Band minimum with Rashba spin–orbit coupling, in a rectangular lattice with plane group p2mg

A spin-½ particle in the infinite plane has H = p² + 0.6 p₁σy − 0.6 p₂σx + V, where p₁ and p₂ are the components of −i∇ along ∇x and across it (on the side of ∇y), and

V = −0.4 C₁ − 0.4 C₂ − 0.2 C₃
C₁ = cos y
C₂ = sin x sin y
C₃ = cos 2x

The coordinates are the phases bᵢ·r of the cell's reciprocal basis, so ∇² = ∂x² + 2∂y², with energies in units of ħ²b₁²/2m. Reciprocal vectors G = (h, j) have integer entries, and |G|² = h² + 2j². Bound its least energy E₁ over all Bloch vectors.

Bounds are rounded outwards (lower ones down, upper ones up), and squared distances are rounded up. Percentages come from the printed numbers.

Term by term V ≥ −(0.4×1 + 0.4×1 + 0.2×1) = −1, and subdividing the cell proves V ≥ v = −0.601. First bound E₀, the least energy of p² + V, whose eigenfunction is positive and so fully symmetric.

function | t = p² | mean square
f₁ = 1 | 0 | 1
f₂ = cos y | 2 | 1/2
f₃ = sin x sin y | 3 | 1/4
f₄ = cos 2x | 4 | 1/2
f₅ = cos 2x cos y | 6 | 1/4
f₆ = cos 2y | 8 | 1/2
f₇ = sin x sin 2y | 9 | 1/4

C₁f₁ = f₂
C₂f₁ = f₃
C₃f₁ = f₄
Vf₁ = −0.4 f₂ − 0.4 f₃ − 0.2 f₄
C₁f₂ = (1/2) f₁ + (1/2) f₆
C₂f₂ = (1/2) f₇
C₃f₂ = f₅
Vf₂ = −0.2 f₁ − 0.2 f₅ − 0.2 f₆ − 0.2 f₇

Orthogonal to f₁ and f₂, p² + V ≥ t + v ≥ 3 − 0.601 = 2.399. So E = −0.062 is a lower bound if the Schur complement of p² + V − E on f₁ and f₂ is nonnegative. Each other function lowers that by at most the product of its couplings over t + v − E, which leaves [[a, b], [b, c]], with
a = 0.062 − 0.04/2.461 − 0.02/3.461 ≥ 0.0399
c = 1.031 − 0.01/5.461 − 0.02/7.461 − 0.01/8.461 ≥ 1.0253
b = −0.2
As a > 0 and ac ≥ b², E₀ ≥ −0.062. From above, f₁ + u f₂ has energy (−0.4 u + u²)/(1 + 0.5 u²), and u = 0.2 gives E₀ ≤ −0.039. More functions give −0.05622 ≤ E₀ ≤ −0.05621.

Without V the least energy is min [p² − 0.6 |p|] = −0.09, so E₁ ≥ −0.6910. Multiplying the minimizing spinor plane wave by that eigenfunction gives E₁ ≤ E₀ − 0.09 ≤ −0.1462. Completing squares, H = (p₁ + 0.3σy)² + (p₂ − 0.3σx)² − 0.18 + V. A gauge field, even a matrix one, can't bring the kinetic energy below that of the spinor's modulus, so this diamagnetic inequality gives E₁ ≥ E₀ − 0.18 ≥ −0.2363. Or give a share s of p² to the spin terms and the rest to V, and add the two parts' least energies. These rows include the best of s = 0.1, 0.2, …, 0.9:

s | spin part ≥ | lattice part ≥ | E₁ ≥
0.4 | −0.2250 | −0.0900 | −0.3150
0.6 | −0.1500 | −0.1267 | −0.2767
0.8 | −0.1125 | −0.2054 | −0.3179

V's symmetries, with the spin turned to match, and time reversal leave 1/4 of the zone, a quadrilateral with corners Γ = (0, 0), X = (1/2, 0), Y = (0, 1/2) and S = (1/2, 1/2). Keep 86 spinor waves, and use H ≥ p² − 0.6 |p| − 0.601 on the rest, with |p| ≥ |G| − max |k|, in a Schur complement at energy 0.8, to get a lower matrix. Cut the domain into cells, and let μ be the lower matrix's least eigenvalue at k, which is at most the lowest band there. For any point c, μ − |k − c|² is concave in k, so its least value at the corners bounds the whole cell. With rounded entries, eight triangles give E₁ ≥ −0.1774:

corners | μ there | c | squared distance to c | least difference
Γ, Y, (1/4, 1/4) | −0.0661, −0.0021, −0.1356 | (0.08, 0.22) | 0.1032, 0.1632, 0.0307 | −0.1693
Γ, (1/4, 0), (1/8, 1/8) | −0.0661, −0.1515, −0.1434 | (0.2, 0.05) | 0.0450, 0.0075, 0.0169 | −0.1603
(1/8, 1/8), (1/4, 0), (1/4, 1/4) | −0.1434, −0.1515, −0.1356 | (0.25, 0.11) | 0.0161, 0.0242, 0.0392 | −0.1757
(1/4, 0), (3/8, 1/8), (1/4, 1/8) | −0.1515, −0.1407, −0.1525 | (0.27, 0.06) | 0.0076, 0.0195, 0.0089 | −0.1614
(1/4, 0), X, (3/8, 1/8) | −0.1515, −0.1137, −0.1407 | (0.3, 0.05) | 0.0075, 0.0450, 0.0169 | −0.1590
(1/4, 1/8), (3/8, 1/8), (1/4, 1/4) | −0.1525, −0.1407, −0.1356 | (0.27, 0.15) | 0.0017, 0.0123, 0.0204 | −0.1560
(1/4, 1/4), Y, S | −0.1356, −0.0021, 0.0624 | (0.21, 0.29) | 0.0048, 0.1323, 0.1723 | −0.1404
(1/4, 1/4), X, S | −0.1356, −0.1137, 0.0624 | (0.41, 0.16) | 0.0418, 0.0593, 0.2393 | −0.1774

Ritz's value at about (0.299, 0), found by the bisection below, gives E₁ ≤ −0.153749. The slack is the distance to the best upper bound, as a share of E₀ − E₁ ≈ 0.0975. Now bisect the worst cell repeatedly, each half keeping its parent's bound if that is better. Here the corner values and distances aren't rounded.

method | E₁ ≥ | slack | time
diamagnetic | −0.2363 | 85% | –
sharing, s = 0.6 | −0.2767 | 126% | –
two triangles | −0.2071 | 55% | 13 ms
eight triangles | −0.1753 | 22% | 73 ms
30 triangles | −0.1555 | 1.8% | 0.3 s
120 triangles | −0.153752 | 0.0031% | 1.2 s

So −0.153752 ≤ E₁ ≤ −0.153749. At Γ the band is at least −0.0661, so the minimum isn't there. The spin terms gain between 1.08 and 1.09 times what they do without V. At other couplings:

spin–orbit terms times | E₀ − E₁ | without V | a near-best k
0.5 | [0.0243, 0.0244] | 0.0225 | (0.15, 0)
1 | [0.0975, 0.0976] | 0.0900 | (0.30, 0)
1.5 | [0.2197, 0.2198] | 0.2025 | (0.41, 0.14)